Free energy of a sixteen-vertex model on the square lattice

Each edge of the infinite square lattice is empty (0) or carries a bond (1). A vertex has Boltzmann weight 1 with no bond or two bonds at a right angle; 3 with one bond; 2 with four bonds; and is otherwise forbidden. Bound κ = lim Z^(1/N), where Z sums these weights on a rectangle of N vertices, with the outgoing edges free. The free energy per vertex is −kT ln κ.

Bounds are rounded outwards (lower ones down, upper ones up), and the gaps between them come from the printed numbers.

Let λₙ and μₙ be the growth factors of Z per row on an open strip and on a cylinder, with rows of n vertices. Building Z column by column instead uses a matrix S that is symmetric, because the weights are mirror symmetric. Rayleigh's principle for S, with half of a strip as trial vector, gives κ^(n−m) ≥ λₙ/λₘ for even m < n, and tr Sⁿ gives κⁿ ≤ μₙ for even n (Calkin–Wilf).

Each growth factor is the top eigenvalue of a transfer matrix T, in which a row stands for the n edges that lead to the next. Rows equivalent under spatial symmetry form one class. Entry (i, j) sums the weights of all rows of class j that can follow one of class i. Rows that are forbidden, or that nothing can follow, are left out.

With no vertices a row is one free edge, so λ₀ = 2.
Strip of 1, on 0, 1: T = [7 5; 5 2], so λ₁ = (9 + 5√5)/2 ≈ 10.090.
Strip of 2, on 00, 01, 11: T = [25 38 17; 19 23 2; 17 4 4] has the characteristic factor x² − 63x + 441, so λ₂ = (63 + 21√5)/2 ≈ 54.979.
Cylinder of 2, joined both ways round, on 00, 01, 11: T = [19 18 11; 9 11 0; 11 0 4] has the characteristic factor x³ − 34x² + 46x + 1143, so μ₂ ≈ 31.372.
Strip of 3, on 000, 001, 010, 011, 101, 111: T = [88 128 72 128 40 56; 64 64 64 64 24 8; 72 128 18 12 56 2; 64 64 6 14 8 4; 40 48 56 16 0 0; 56 16 2 8 0 8] maps (45, 28, 29, 18, 17, 11) to (13232, 8176, 8536, 5278, 5056, 3258), so 8176/28 ≤ λ₃ ≤ 5056/17. Numerically, λ₃ ≈ 293.64.
Cylinder of 3, on 000, 001, 011, 111: T = [28 108 84 36; 36 74 48 2; 28 48 4 0; 36 6 0 8] maps (7, 5, 3, 2) to (1060, 770, 448, 298), so 298/2 ≤ μ₃ ≤ 770/5. Numerically, μ₃ ≈ 152.27.
Strip of 4, on 0000, 0001, 0010, 0011, 0101, 0110, 0111, 1001, 1011, 1111: T = [313 470 486 434 306 241 422 193 278 185; 235 271 370 165 229 211 215 42 92 26; 243 370 313 235 283 24 32 139 209 8; 217 165 235 233 54 8 24 14 74 16; 153 229 283 54 185 24 8 78 26 0; 241 422 48 16 48 36 24 185 16 4; 211 215 32 24 8 12 28 26 16 8; 193 84 278 28 156 185 52 36 24 4; 139 92 209 74 26 8 16 12 4 0; 185 52 16 32 0 4 16 4 0 16] maps (58, 36, 37, 23, 23, 24, 15, 22, 14, 9) to (91993, 56873, 58021, 35862, 35862, 37972, 23474, 35120, 22159, 14498), so 35862/23 ≤ λ₄ ≤ 14498/9. Numerically, λ₄ ≈ 1576.1.
Cylinder of 4, on 0000, 0001, 0011, 0101, 0111, 1111: T = [199 468 508 126 372 119; 117 335 198 147 157 6; 127 198 159 36 36 4; 63 294 72 119 12 0; 93 157 36 6 8 0; 119 24 16 0 0 16] maps (53, 31, 21, 20, 13, 9) to (44150, 25779, 17432, 16501, 10776, 7531), so 16501/20 ≤ μ₄ ≤ 7531/9. Numerically, μ₄ ≈ 831.07.

Each eigenvalue lies between a Rayleigh quotient and the largest ratio (Tv)ᵢ/vᵢ of a positive vector (Collatz–Wielandt), and what follows uses those enclosures unrounded, or the exact values. The table skips some odd n, takes the best m, and gives the least gap so far in ln κ over the estimated entropy, Δ ≈ 0.865 per vertex.
n | m | κ ≥ | κ ≤ | gap/Δ | time
1 | 0 | 5.0450 | – | – | <0.01 s
2 | 0 | 5.2430 | 5.6012 | 7.6% | <0.01 s
3 | 2 | 5.3409 | – | 5.5% | <0.01 s
4 | 2 | 5.3542 | 5.3692 | 0.32% | <0.01 s
5 | 4 | 5.3608 | – | 0.18% | <0.01 s
6 | 4 | 5.36169 | 5.36248 | 0.017% | <0.01 s
8 | 6 | 5.362165 | 5.362211 | 0.00099% | <0.01 s
10 | 8 | 5.3621956 | 5.3621984 | 6.0×10⁻⁵% | 0.01 s
12 | 10 | 5.36219757 | 5.36219775 | 3.9×10⁻⁶% | 0.04 s
14 | 12 | 5.362197698 | 5.362197710 | 2.6×10⁻⁷% | 0.2 s

Parity matters here: λ₂/λ₁ = 5.449 exceeds κ and μ₃^(1/3) = 5.340 is below κ. The trial vector may also weight the states 0, 1 along each side of the strip: (3, 2) lifts √(λ₂/λ₀) from 5.2430 to 5.3608, and (3, 2) lifts √(λ₄/λ₂) from 5.354252 to 5.362121.

Altogether 1.6793739093 ≤ ln κ ≤ 1.6793739116. With all weights raised to the powers 1 ∓ 0.0001, μ₁₄ gives κ ≤ 5.361761015 and κ ≤ 5.362634451. As ln κ is convex in that power, chords to κ ≥ 5.362197698 bound its slope, the mean log weight per vertex: 0.814406 ≤ ⟨ln w⟩ ≤ 0.814471. So the entropy has 0.864902 ≤ ln κ − ⟨ln w⟩ ≤ 0.864968.